Densest packings on the quartz net that avoid given separations

The infinite quartz net has sites (1,0,0), (0,1,1), (1,1,2), repeated with periods (2,0,0), (0,2,0) and (0,0,3), with metric R² = 2x² + 2xy + 2y² + z². Each site has an occupation n = 0 or 1. Pairs fall into symmetry classes, and no two particles may form a pair of an excluded class.

class | R² | example | pairs per site
1 | 3 | (1,0,0) to (0,1,1) | 2
2 | 6 | (1,0,0) to (1,1,2) | 2
3 | 7 | (−1,0,0) to (0,1,1) | 2
4 | 8 | (1,0,0) to (1,2,0), ends share 1 class-1 neighbour | 2
4′ | 8 | (−1,0,0) to (1,0,0), ends share no class-1 neighbours | 1
5 | 9 | (1,0,0) to (1,0,3) | 1
6 | 10 | (1,0,0) to (−1,1,2) | 2
7 | 15 | (3,0,0) to (0,1,1) | 4

Bound the greatest density θ of this hard-core gas, over all configurations, when the excluded classes are {1, 2, 3, 4, 4′}, {1, 2, 3, 4, 4′, 5}, {1, 2, 3, 4, 4′, 5, 6} or {1, 2, 3, 4, 4′, 5, 6, 7}.

An inequality that holds in every state of a small cluster can be averaged over all the cluster's symmetry images. That makes it a linear constraint on θ = ⟨n⟩ in any configuration, periodic or not. Below, a, b, c, … are the values on a cluster's sites, in order, and brackets give the classes of their pairs.

Excluding {1, 2, 3, 4, 4′}.
On the pair a (1,0,0), b (0,1,1) [excluded], ⟨(1−a)(1−b)⟩ = 1 − 2θ ≥ 0. Hence θ ≤ 1/2.
On the right triangle a (1,0,0), b (0,1,1), c (1,1,2) [all pairs excluded], only one particle fits, so 1 − 3θ ≥ 0. Hence θ ≤ 1/3.
On a (1,1,−1), b (1,0,0), c (3,0,0), d (1,2,0), e (2,−1,1), f (0,1,1), g (2,1,1), k (1,−1,2), l (1,1,2), m (3,0,3), add these lines, whose means follow the arrows:
  m − (a + b + d + e + f + g + l) → −6θ
  al − cm → 0, in a further class 5, with R² = 9
  ae − em → 0, in a further class 6, with R² = 10
  de − km → 0, in a further class 7, with R² = 15
Over 33 allowed states the least sum is −1, so 1 − 6θ ≥ 0. Hence θ ≤ 1/6.
With particles only where 2x + y + 4z ≡ 1 mod 8 (12-site cell, space group C222₁), θ = 1/6 is attained.

Excluding {1, 2, 3, 4, 4′, 5}. The bound θ ≤ 1/6 still holds.
With the same packing, θ = 1/6 is attained.

Excluding {1, 2, 3, 4, 4′, 5, 6}.
On a (1,−1,−1), b (−1,0,0), c (1,0,0), d (−1,2,0), e (0,−1,1), f (2,−1,1), g (−2,1,1), k (0,1,1), l (1,−1,2), m (−1,1,2), o (1,1,2), p (−1,0,3), r (1,0,3), add:
  2a − o − 2(b + c + e + f + k + l + m + r) → −15θ
  2(bf + fm) + eo − op − 4ad → 0, in class 7
  2dr − 2ao → 0, in a further class 8, with R² = 17
  2br − 2am → 0, in a further class 8′, with R² = 17
  bo − ag → 0, in a further class 9, with R² = 18
Over 44 allowed states the least sum is −2, so 2 − 15θ ≥ 0. Hence θ ≤ 2/15.
With particles only where 6x − 3y + z ≡ 0, 8 mod 15 (15-site cell, space group C2), θ = 2/15 is attained.

Excluding {1, 2, 3, 4, 4′, 5, 6, 7}.
On a cluster of 22 sites, optimized weights (not listed), checked on all 204 allowed states, give 12 − 107θ ≥ 0. Hence θ ≤ 12/107.
With particles only where 3x − 3y + z ≡ 1 mod 9 (9-site cell, space group C2), θ = 1/9, which is 1/963 short.

excluded classes | sites in the largest cluster that the bound uses | upper bound | packing's density | gap relative to that density
{1, 2, 3, 4, 4′} | 10 | 1/6 | 1/6 | 0
{1, 2, 3, 4, 4′, 5} | 10 | 1/6 | 1/6 | 0
{1, 2, 3, 4, 4′, 5, 6} | 13 | 2/15 | 2/15 | 0
{1, 2, 3, 4, 4′, 5, 6, 7} | 22 | 12/107 | 1/9 | 0.93%